Diffusion coefficient of an exclusion process whose hops depend on four neighbours

Each site of an infinite chain is empty (0) or holds a particle (1). Strings of adjacent sites change at these rates:
001000 ⇌ 000100: 1 both ways
001001 ⇌ 000101: 3 both ways
001010 ⇌ 000110: 3 both ways
001011 ⇌ 000111: 2 both ways
011000 ⇌ 010100: 3 both ways
011001 ⇌ 010101: 2 both ways
011010 ⇌ 010110: 2 both ways
011011 ⇌ 010111: 1 both ways
101000 ⇌ 100100: 3 both ways
101001 ⇌ 100101: 2 both ways
101010 ⇌ 100110: 2 both ways
101011 ⇌ 100111: 1 both ways
111000 ⇌ 110100: 2 both ways
111001 ⇌ 110101: 1 both ways
111010 ⇌ 110110: 1 both ways
111011 ⇌ 110111: 3 both ways
In equilibrium the sites are independent, and 0, 1 have probabilities 1/3, 2/3. Particles are conserved, so there is no gap: if nothing else is conserved, hydrodynamics predicts that a wave of small wave number k relaxes at the rate Dk². Bound the Green–Kubo coefficient D.

Bounds are rounded outwards (lower ones down, upper ones up). Percentages come from the printed bounds, and the one after “at least” is rounded down.

The density is 2/3, and the particle number's variance per site is χ = 2/9. By the Varadhan–Spohn formula, Dχ is the infimum of ΣPc(d + δG)². The sum is over the forward moves, of probability P, rate c and particle displacement d, and δG is the change in any weighted count G of local patterns. G = 0 gives Dχ ≤ (2/729) + (4/729)(3) + (4/729)(3) + (8/729)(2) + (4/729)(3) + (8/729)(2) + (8/729)(2) + (16/729) + (4/729)(3) + (8/729)(2) + (8/729)(2) + (16/729) + (8/729)(2) + (16/729) + (16/729) + (32/729)(3) = 34/81, so D ≤ 17/9.

Upper bounds. Let N count a pattern, with * for any site. Scaling one count optimally removes b²/A, where b = ΣPc·d·δG and A = ΣPc·δG². For G = N(1*111) − N(111*1), the flux Pc, in units of 1/59049, splits by (d, δG) as (1, −1): 3584, (1, 0): 16242, (1, 1): 4608, (1, 2): 352. The distinct gains from a pattern of up to 5 sites that contains no 0, alone or less its mirror image:
G | b | A | D ≤
N(1**11) | 8/729 | 1864/6561 | 1.887
N(1*111) | 32/2187 | 0.1479 | 1.883
N(1**11) − N(11**1) | 16/729 | 368/2187 | 1.877
N(1*111) − N(111*1) | 64/2187 | 0.1626 | 1.866
Together, N(1*111) − N(111*1), N(1*11) − N(11*1) and N(1**11) − N(11**1) have A = [[3200,2112,1696], [2112,4032,−720], [1696,−720,3312]]/19683 and b = (64/2187, 0, 16/729). The weights −A⁻¹b = (−0.396, 0.229, 0.122) remove b·A⁻¹b, and give D ≤ 1.849.

Lower bounds. Take other reversible rates a, of either sign, on the same moves, such that forward minus backward rates in a window equal h(window less its last site) − h(window less its first). Then ΣPa·δG = 0 for every G, and Cauchy–Schwarz gives Dχ ≥ (ΣPad)²/Σ(Pa²/c).
With each rule padded to 6 sites, take a = 16 for 001000→000100, 13 for 001001→000101, 10 for 001010→000110, 11 for 001011→000111, 10 for 011000→010100, 7 for 011001→010101, 8 for 011010→010110, 9 for 011011→010111, 13 for 101000→100100, 10 for 101001→100101, 7 for 101010→100110, 8 for 101011→100111, 11 for 111000→110100, 8 for 111001→110101, 9 for 111010→110110, 10 for 111011→110111. Then h = 16[**1**] − 3[**1*1] − 6[**11*] + 4[**111] + 3[*1**1] + 3[*1*1*] − 4[*1*11] − 6[*11**] + 4[*111*] + 3[1**1*] − 3[1*1**] − 4[11*1*] + 4[111**], where brackets test a pattern. So Dχ ≥ (56/27)²/(2984/243), and D ≥ 588/373.

Optimizing over all patterns, or all such rates, within a window:
sites | independent choices of a | D ≥ | D ≤ | seconds
2 | – | – | 1.889 | <0.01
3 | – | – | 1.889 | <0.01
4 | – | – | 1.889 | <0.01
5 | – | – | 1.849 | 0.01
6 | 4 | 1.5768 | 1.779 | 0.05
7 | – | – | 1.768 | 0.2
8 | 10 | 1.652 | 1.764 | 0.8
10 | 32 | 1.700 | – | 1

So 1.700 ≤ D ≤ 1.764, a width of 3.6% of the upper bound. The uncorrelated estimate G = 0 is too high by at least 7.0%. With the same rates at other densities (a on 8 sites, G on 7):
density | bound from G = 0 | D ≥ | D ≤
2/11 | 1.932 | 1.814 | 1.867
2/5 | 2.088 | 1.881 | 1.982
6/7 | 2.190 | 2.071 | 2.125
18/19 | 2.628 | 2.603 | 2.613